Ground-state bootstrap of three planar rotors with antiferromagnetic coupling

The angles φⱼ have period 2π, and nⱼ = −i ∂/∂φⱼ has no cut-off. H = 0.5n₁² + n₂² + n₃² + V, with
  V = 6 cos(φ₁ − φ₃) + 2 cos 2φ₂ + 6 cos(φ₂ − φ₃).
Bound the ground energy E₀ on both sides.

Bounds are rounded outwards (lower ones down, upper ones up). Gaps and growth factors come from the printed numbers.

The ground state is invariant under (φ₁, φ₂, φ₃) → (−φ₁, −φ₂, −φ₃) and (φ₁, φ₂, φ₃) → (φ₁ + π, φ₂ + π, φ₃ + π). For an angle θ, write i[H, θ] = 2κm with [θ, m] = i, and V′ = i[m, V]. The stationarity of m sin tθ is the recursion 2κt⟨m cos tθ m⟩ = ⟨V′ sin tθ⟩ − ½κt³⟨cos tθ⟩. For instance, at t = 1:
  θ = φ₁ − φ₃: κ = 1.5, m = (n₁ − 2n₃)/3, V′ = −6 sin(φ₁ − φ₃) − 4 sin(φ₂ − φ₃)
    ⟨m cos θ m⟩ = (−12 − 3⟨cos(φ₁ − φ₃)⟩ − 8⟨cos(φ₁ − φ₂)⟩ + 12⟨cos(2φ₁ − 2φ₃)⟩ + 8⟨cos(φ₁ + φ₂ − 2φ₃)⟩)/12
  θ = 2φ₂: κ = 4, m = 0.5n₂, V′ = −2 sin 2φ₂ − 3 sin(φ₂ − φ₃)
    ⟨m cos θ m⟩ = (−2 − 4⟨cos 2φ₂⟩ − 3⟨cos(φ₂ + φ₃)⟩ + 2⟨cos 4φ₂⟩ + 3⟨cos(3φ₂ − φ₃)⟩)/16
  θ = φ₂ − φ₃: κ = 2, m = 0.5n₂ − 0.5n₃, V′ = −3 sin(φ₁ − φ₃) − 2 sin 2φ₂ − 6 sin(φ₂ − φ₃)
    ⟨m cos θ m⟩ = −0.75 − 0.375⟨cos(φ₁ − φ₂)⟩ − 0.25⟨cos(φ₂ + φ₃)⟩ − 0.25⟨cos(φ₂ − φ₃)⟩ + 0.375⟨cos(φ₁ + φ₂ − 2φ₃)⟩ + 0.25⟨cos(3φ₂ − φ₃)⟩ + 0.75⟨cos(2φ₂ − 2φ₃)⟩

For a real periodic F, H is the local energy ε = (H exp F)/exp F plus a positive form in the operators ∂ⱼ − ∂ⱼF. Take
  F = −1.1 cos(φ₁ − φ₃) − 0.3 cos 2φ₂ − 0.7 cos(φ₂ − φ₃)
  ∂₁F = 1.1 sin(φ₁ − φ₃)
  ∂₂F = 0.6 sin 2φ₂ + 0.7 sin(φ₂ − φ₃)
  ∂₃F = −1.1 sin(φ₁ − φ₃) − 0.7 sin(φ₂ − φ₃)
  ε = −1.5775 + 4.35 cos(φ₁ − φ₃) − 0.77 cos(φ₁ − φ₂) + 0.8 cos 2φ₂ − 0.42 cos(φ₂ + φ₃) + 4.6 cos(φ₂ − φ₃) + 0.9075 cos(2φ₁ − 2φ₃) + 0.77 cos(φ₁ + φ₂ − 2φ₃) + 0.18 cos 4φ₂ + 0.42 cos(3φ₂ − φ₃) + 0.49 cos(2φ₂ − 2φ₃)
A sum of squares proves ε ≥ −9.9, so E₀ ≥ −9.9. With more harmonics,
  F = −1.52 cos(φ₁ − φ₃) + 0.26 cos(φ₁ − φ₂) − 0.28 cos 2φ₂ − 0.84 cos(φ₂ − φ₃) − 0.07 cos(2φ₁ − 2φ₃) − 0.04 cos(φ₁ + φ₂ − 2φ₃)
  ε = −2.665 + 0.1456 cos(φ₁ + φ₂) + 3.5184 cos(φ₁ − φ₃) − 0.9008 cos(φ₁ − φ₂) + 0.88 cos 2φ₂ − 0.4704 cos(φ₂ + φ₃) + 4.3656 cos(φ₂ − φ₃) + 1.318 cos(2φ₁ − 2φ₃) − 0.3152 cos(2φ₁ − φ₂ − φ₃) + 0.0507 cos(2φ₁ − 2φ₂) + 1.075 cos(φ₁ + φ₂ − 2φ₃) − 0.0224 cos(φ₁ − φ₂ − 2φ₃) − 0.2184 cos(φ₁ − 2φ₂ + φ₃) − 0.1456 cos(φ₁ − 3φ₂) + 0.1568 cos 4φ₂ + 0.4704 cos(3φ₂ − φ₃) + 0.7004 cos(2φ₂ − 2φ₃) + 0.3192 cos(3φ₁ − 3φ₃) − 0.0182 cos(3φ₁ − φ₂ − 2φ₃) + 0.2696 cos(2φ₁ + φ₂ − 3φ₃) + 0.0224 cos(φ₁ + 3φ₂ − 2φ₃) + 0.1008 cos(φ₁ + 2φ₂ − 3φ₃) + 0.0147 cos(4φ₁ − 4φ₃) + 0.014 cos(3φ₁ + φ₂ − 4φ₃) + 0.0044 cos(2φ₁ + 2φ₂ − 4φ₃)
Now ε ≥ −9.4, so E₀ ≥ −9.4.

At level L, an operator O combines products of up to L of V's exponentials, and of up to L − 1 with one nⱼ. Every state has ⟨O†O⟩ ≥ 0, and the ground state is stationary and has ⟨O†[H, O]⟩ ≥ 0 too. The least and greatest ⟨H⟩ that they allow bound E₀, by exactly checked semidefinite duals. The gap is from the lower bound to the best trial energy, relative to the zero-point energy, E₀ − min V ≈ 5.44.

L | operators | lower, from ⟨O†O⟩ alone | lower | upper | gap | seconds
1 | 10 | −9.17 | −9.03 | none | 0.087 | 0.09
2 | 46 | −8.617 | −8.588 | −5.18 | 0.0053 | 2

Trial states give E₀ ≤ −8.08 (a product state) and E₀ ≤ −8.559 (all |nⱼ| ≤ 9). With constraints left out at level 2:

restriction | lower | distance from the best trial energy grows by
only multiples of one term's angle | −8.602 | ×1.5
⟨O†[H, O]⟩ ≥ 0 only at level 1, stationarity kept | −8.609 | ×1.7
no new operator uses φ₁ − φ₃ | −8.70 | ×4.9
no new operator uses 2φ₂ | −8.72 | ×5.6
no new operator uses φ₂ − φ₃ | −8.70 | ×4.9

The constraints bound other means too. The last two columns are uncertified.

mean of | certified at level 2, with ⟨H⟩ ≤ the trial energy | an optimum of ⟨O†O⟩ ≥ 0 at level 1 | product state
cos(φ₁ − φ₃) | [−0.8364, −0.8273] | −0.84 | −0.80
cos(φ₂ − φ₃) | [−0.821, −0.808] | −0.82 | −0.80
cos 2φ₂ | [−0.585, −0.517] | −0.61 | −0.64
n₁² | [0.83, 0.96] | 0.75 | 1.09
n₁n₂ | [−0.147, −0.078] | −0.091 | 0 within 10⁻⁴
n₃² | [0.990, 1.034] | 0.84 | 1.09

The harmonic approximation min V + ½Σω, with min V ≈ −14 and ω ≈ 1.31, 4.14, 6.25, gives −8.15, which is provably too high.